The one-dimensional soft-Coulomb model of C²⁺

Four electrons on a continuous line repel by w(r) = 1/√(r² + 1), in atomic units. A nucleus of charge 6 attracts each with v(x) = −6/√(x² + 1). E is the lowest singlet, and E′ the lowest triplet.

Bounds, including those on v and orbital energies, are rounded outwards (lower ones down, upper ones up). Gaps come from the printed numbers.

Cutting the line at ±10 with Neumann conditions can only lower E, and v ≥ −0.598 outside. With one, two, three or four electrons out there, their repulsion dropped and the rest bounded as below, the energy is at least −11.241 − 0.598 = −11.839, −9.153 − 2 × 0.598 = −10.349, −4.995 − 3 × 0.598 = −6.789 or −4 × 0.598 = −2.392. So a lower bound for |x| < 10 holds on the whole line, up to −11.839.

At the nucleus, v(0) = −6. Inside the cuts, orbitals 1 to 6 have energies of at least −4.995, −3.382, −2.390, −1.755, −1.334, −1.044. Dropping w gives E ≥ −2 × 4.995 − 2 × 3.382 = −16.754.

A preliminary trial state gives E ≤ −12.71. Bazley's inequality w ≥ P[P(w + c)⁻¹P]⁻¹P − c holds for any projection P and shift c > 0. If P keeps the orbital products with energy under the cutoff −12.71 + 6c, all others stay at or above −12.71, and a finite matrix gives the bound. Projected singly, the pairs in the orbitals (1,1,2,2), even or odd under exchange, would trade means for harmonic means:
pair | number | ⟨w⟩ | 1/⟨1/(w + 0.1)⟩ − 0.1
(1,1) even | 1 | 0.843 | 0.814
(1,2) odd | 3 | 0.709 − 0.085 ≈ 0.624 | 0.589
(1,2) even | 1 | 0.709 + 0.085 ≈ 0.794 | 0.751
(2,2) even | 1 | 0.668 | 0.589
First order is about −16.754 + 0.843 + 3 × 0.624 + 0.794 + 0.668 ≈ −12.577. The cutoff −12.11 keeps 47 singlets and gives −12.735. The best trial state's main configurations in the first eight orbitals have these uncertified weights.
orbitals | energy | in that matrix's lowest state | in the best trial state
(1,1,2,2) | −2 × 4.995 − 2 × 3.382 = −16.754 | 0.9108 | 0.9062
(1,1,2,4) | −2 × 4.995 − 3.382 − 1.755 = −15.127 | 0.0691 | 0.0720
(1,2,2,3) | −4.995 − 2 × 3.382 − 2.390 = −14.149 | 0.0107 | 0.0116
(1,1,3,3) | −2 × 4.995 − 2 × 2.390 = −14.770 | 0.0076 | 0.0078
(1,1,2,6) | −2 × 4.995 − 3.382 − 1.044 = −14.416 | 0.0009 | 0.0010
(1,1,4,4) | −2 × 4.995 − 2 × 1.755 = −13.500 | 0.0003 | 0.0003
(1,2,2,5) | −4.995 − 2 × 3.382 − 1.334 = −13.093 | 0.0002 | 0.0003
all others | – | 0.0004 | 0.0008

Rayleigh–Ritz with walls at ±10 gives upper bounds, and gaps are relative to w's effect, 4.04.
c | cutoff | Neumann states | lower | upper | gap | time
0.1 | −12.11 | 47 | −12.735 | −12.710 | 0.62% | 0.17 s
0.3 | −10.91 | 113 | −12.7209 | −12.7111 | 0.24% | 0.18 s
0.7 | −8.51 | 463 | −12.7141 | −12.7117 | 0.059% | 0.48 s
1 | −6.71 | 1126 | −12.71290 | −12.71194 | 0.024% | 1.4 s
So −12.71290 ≤ E ≤ −12.71194. Removing electrons in turn (the least spin is lowest, by Lieb–Mattis) leaves C³⁺ in [−11.24088, −11.24019], costing 1.47106 to 1.47271, then C⁴⁺ in [−9.15221, −9.15220], costing 2.08798 to 2.08868, then C⁵⁺ in [−4.99410, −4.99409], costing 4.15810 to 4.15812.

The same method encloses the other state.
state | bound without w (inside the cuts) | main orbitals and weight | lower | upper | minus E
lowest triplet | −15.762 | (1,1,2,3), 84% | −12.1861 | −12.1838 | [0.52584, 0.52910]

Heavier nuclei give:
nuclear charge | E | E′ − E
7 | [−15.8481, −15.8469] | [0.7025, 0.7065]
8 | [−19.0551, −19.0536] | [0.8709, 0.8738]
10 | [−25.62518, −25.62463] | [1.17983, 1.18218]